Anticommuting sets for a cluster–Ising model on an infinite decorated chain of three sites per cell

Each site has a spin ½ with Pauli matrices X, Y, Z, and a string is a product of these. H is the sum of h over all shifts of the site numbers by multiples of 3. Enclose the ground-state energy per cell, e₀, for
  (a) h = −X₁Z₂Z₅ − Z₁Z₄X₅Z₆ − Z₃Z₅X₆Z₉ − Z₁Z₂ − Z₁Z₅ − Z₂Z₃ − Z₃Z₆
  (b) h = −3X₁Z₂Z₅ − 3Z₁Z₄X₅Z₆ − Z₃Z₅X₆Z₉ − 3Y₁Y₂ − 2Y₁Y₅ − Y₂Y₃ − 3Y₃Y₆
  (c) h = −X₁Z₂Z₅ − Z₁Z₄X₅Z₆ − Z₃Z₅X₆Z₉ − Z₁Z₂ + Z₁Z₅ − Z₂Z₃ − 3Z₃Z₆

Bounds are rounded outwards (lower ones down, upper ones up). Percentages come from the rounded numbers as printed.

(a) Giving each term its own lowest eigenvalue, e₀ ≥ −7. After averaging the state over shifts, a string and its shifts have the same mean. These terms anticommute:
  X₁Z₂Z₅ with Z₁Z₂, Z₁Z₅
  Z₁Z₄X₅Z₆ with Z₁Z₅, Z₄Z₅, Z₅Z₆
  Z₃Z₅X₆Z₉ with Z₃Z₆, Z₅Z₆, Z₆Z₉
A sum Σ aP of mutually anticommuting strings squares to Σ a², so it is at least −√(Σ a²). Splitting the terms into such groups,
  −Z₁Z₅ − X₁Z₂Z₅ ≥ −√(1 + 1) = −√2
  −Z₃Z₆ − Z₃Z₅X₆Z₉ ≥ −√(1 + 1) = −√2
  −Z₁Z₄X₅Z₆ − Z₅Z₆ ≥ −√(1 + 1) = −√2
  −Z₁Z₂ ≥ −1
and e₀ ≥ −1 − 3√2 ≥ −5.2427.

Putting a = ⟨P⟩ gives Σ⟨P⟩² ≤ 1 on any such set. These inequalities can be added with weights, even where the sets overlap. The weighted sets
  3 × {X₁Z₂Z₅, Z₁Z₂}
  1 × {X₁Z₂Z₅, Z₁Z₅}
  2 × {Z₁Z₄X₅Z₆, Z₁Z₅}
  2 × {Z₁Z₄X₅Z₆, Z₅Z₆}
  3 × {Z₃Z₅X₆Z₉, Z₃Z₆}
  1 × {Z₃Z₅X₆Z₉, Z₅Z₆}
add up to 4⟨X₁Z₂Z₅⟩² + 4⟨Z₁Z₄X₅Z₆⟩² + 4⟨Z₃Z₅X₆Z₉⟩² + 3⟨Z₁Z₂⟩² + 3⟨Z₁Z₅⟩² + 3⟨Z₂Z₃⟩² + 3⟨Z₃Z₆⟩² ≤ 12. By Cauchy–Schwarz, with each squared coupling divided by its coefficient in that sum,
  ⟨h⟩² ≤ 12·(1/4 + 1/4 + 1/4 + 1/3 + 1/3 + 1/3 + 1/3) = 25,
so e₀ ≥ −5.

For an upper bound, take the state (unnormalized, with Z = 1 on ↑), repeated every three sites:
  7|↑↑↑⟩ + |↑↑↓⟩ + |↑↓↑⟩ + |↓↑↑⟩ on sites 1, 5 and 6, with ⟨Z₁⟩ = ⟨Z₅⟩ = ⟨Z₆⟩ = 25/26, ⟨X₁Z₅⟩ = ⟨Z₅X₆⟩ = ⟨Z₁X₅Z₆⟩ = 7/26, ⟨Z₁Z₅⟩ = ⟨Z₅Z₆⟩ = 12/13
A term's mean is the product of its parts' means in the blocks. This gives ⟨h⟩ = −(7/26)·(25/26) − (7/26)·(25/26) − (25/26)·(7/26)·(25/26) − (25/26)·(25/26) − 12/13 − 12/13 − (25/26)·(25/26) ≤ −4.4619.

Hence −5 ≤ e₀ ≤ −4.4619, a gap of 12% of the trial energy's depth below the spectrum's mean (at 0). A ring of 12 sites gives −4.593 (uncertified).

(b) Term by term, e₀ ≥ −16. These terms anticommute:
  X₁Z₂Z₅ with Y₂Y₃, Y₄Y₅, Y₅Y₆
  Z₁Z₄X₅Z₆ with Y₁Y₂, Y₃Y₆, Y₄Y₈, Y₆Y₉
  Z₃Z₅X₆Z₉ with Y₁Y₅, Y₂Y₃, Y₄Y₅, Y₈Y₉, Y₉Y₁₂
  Y₁Y₅ with X₄Z₅Z₈
  Y₃Y₆ with Z₆Z₈X₉Z₁₂
Grouping the terms,
  −3X₁Z₂Z₅ − 3Y₄Y₅ ≥ −√(9 + 9) = −3√2
  −2Y₁Y₅ − Z₃Z₅X₆Z₉ ≥ −√(4 + 1) = −√5
  −3Z₁Z₄X₅Z₆ − 3Y₃Y₆ ≥ −√(9 + 9) = −3√2
  −Y₂Y₃ ≥ −1
and e₀ ≥ −1 − 6√2 − √5 ≥ −11.7214.

The weighted sets
  1 × {X₁Z₂Z₅, Y₂Y₃}
  3 × {X₁Z₂Z₅, Y₄Y₅}
  3 × {Z₁Z₄X₅Z₆, Y₃Y₆}
  1 × {Z₁Z₄X₅Z₆, Y₄Y₈}
  1 × {Z₃Z₅X₆Z₉, Y₁Y₅}
add up to 4⟨X₁Z₂Z₅⟩² + 4⟨Z₁Z₄X₅Z₆⟩² + ⟨Z₃Z₅X₆Z₉⟩² + 3⟨Y₁Y₂⟩² + 2⟨Y₁Y₅⟩² + ⟨Y₂Y₃⟩² + 3⟨Y₃Y₆⟩² ≤ 9. By Cauchy–Schwarz,
  ⟨h⟩² ≤ 9·(9/4 + 9/4 + 1 + 9/3 + 4/2 + 1 + 9/3) = 261/2,
so e₀ ≥ −3√58/2 ≥ −11.4237.

For an upper bound, take these blocks side by side, repeated every six sites:
  |↑↑↑⟩ + i|↑↑↓⟩ + i|↑↓↑⟩ − |↑↓↓⟩ + i|↓↑↑⟩ − |↓↑↓⟩ − |↓↓↑⟩ − i|↓↓↓⟩ on sites 1, 6 and 9, with ⟨X₁⟩ = ⟨Z₁⟩ = ⟨Z₆⟩ = ⟨Z₉⟩ = ⟨Z₁Z₆⟩ = ⟨X₆Z₉⟩ = ⟨Z₆X₉⟩ = 0, ⟨Y₁⟩ = ⟨Y₆⟩ = ⟨Y₉⟩ = ⟨Y₆Y₉⟩ = 1
  3|↑↑↑⟩ + (1 + 3i)|↑↑↓⟩ + (1 + 3i)|↑↓↑⟩ − 3|↑↓↓⟩ + (1 + 3i)|↓↑↑⟩ − 3|↓↑↓⟩ − 3|↓↓↑⟩ + (−1 − 3i)|↓↓↓⟩ on sites 4, 5 and 8, with ⟨Y₅⟩ = ⟨Y₈⟩ = 18/19, ⟨Z₅⟩ = ⟨Z₈⟩ = ⟨Z₄X₅⟩ = ⟨Z₄X₈⟩ = 0, ⟨Y₄Y₅⟩ = ⟨Y₄Y₈⟩ = 1, ⟨X₄Z₅Z₈⟩ = 6/19
The terms of h and of its shift by 3 give e₀ ≤ [−3·(18/19) − 2·(18/19) − 18/19 − 3 − 3·(6/19) − 3 − 2 − 18/19 − 3]/2 = −353/38 ≤ −9.2894.

Hence −11.4237 ≤ e₀ ≤ −9.2894, a gap of 23% of the trial energy's depth below the spectrum's mean (at 0). A ring of 12 sites gives −10.223.

(c) Term by term, e₀ ≥ −9. These terms anticommute:
  X₁Z₂Z₅ with Z₁Z₂, Z₁Z₅
  Z₁Z₄X₅Z₆ with Z₁Z₅, Z₄Z₅, Z₅Z₆
  Z₃Z₅X₆Z₉ with Z₃Z₆, Z₅Z₆, Z₆Z₉
Grouping the terms,
  Z₁Z₅ − X₁Z₂Z₅ ≥ −√(1 + 1) = −√2
  −3Z₃Z₆ − Z₃Z₅X₆Z₉ ≥ −√(9 + 1) = −√10
  −Z₁Z₄X₅Z₆ − Z₅Z₆ ≥ −√(1 + 1) = −√2
  −Z₁Z₂ ≥ −1
and e₀ ≥ −1 − 2√2 − √10 ≥ −6.9908.

The weighted sets
  2 × {X₁Z₂Z₅, Z₁Z₂}
  1 × {X₁Z₂Z₅, Z₁Z₅}
  1 × {Z₁Z₄X₅Z₆, Z₁Z₅}
  2 × {Z₁Z₄X₅Z₆, Z₅Z₆}
  5 × {Z₃Z₅X₆Z₉, Z₃Z₆}
add up to 3⟨X₁Z₂Z₅⟩² + 3⟨Z₁Z₄X₅Z₆⟩² + 5⟨Z₃Z₅X₆Z₉⟩² + 2⟨Z₁Z₂⟩² + 2⟨Z₁Z₅⟩² + 2⟨Z₂Z₃⟩² + 5⟨Z₃Z₆⟩² ≤ 11. By Cauchy–Schwarz,
  ⟨h⟩² ≤ 11·(1/3 + 1/3 + 1/5 + 1/2 + 1/2 + 1/2 + 9/5) = 275/6,
so e₀ ≥ −5√66/6 ≥ −6.7701.

For an upper bound, take these blocks side by side, repeated every six sites:
  |↑↑↑⟩ + |↑↑↓⟩ + 2|↑↓↑⟩ − 4|↑↓↓⟩ + |↓↑↑⟩ + |↓↓↑⟩ + |↓↓↓⟩ on sites 1, 4 and 5, with ⟨Z₁⟩ = 19/25, ⟨Z₄⟩ = −19/25, ⟨Z₅⟩ = −11/25, ⟨X₁Z₅⟩ = ⟨X₄Z₅⟩ = 14/25, ⟨Z₁Z₅⟩ = −13/25, ⟨Z₄Z₅⟩ = 13/25, ⟨Z₁Z₄X₅⟩ = 4/5
  |↑↑↑⟩ on sites 2, 3 and 6, with ⟨Z₂⟩ = ⟨Z₃⟩ = ⟨Z₆⟩ = ⟨Z₂Z₃⟩ = ⟨Z₃Z₆⟩ = 1, ⟨X₂Z₃⟩ = ⟨Z₃X₆⟩ = ⟨Z₂X₃Z₆⟩ = 0
The terms of h and of its shift by 3 give e₀ ≤ [−14/25 − 4/5 − 19/25 − 13/25 − 1 − 3 − 14/25 − 13/25 − 19/25 + 11/25 − 3]/2 = −5.52.

Hence −6.7701 ≤ e₀ ≤ −5.52, a gap of 23% of the trial energy's depth below the spectrum's mean (at 0). A ring of 12 sites gives −5.805.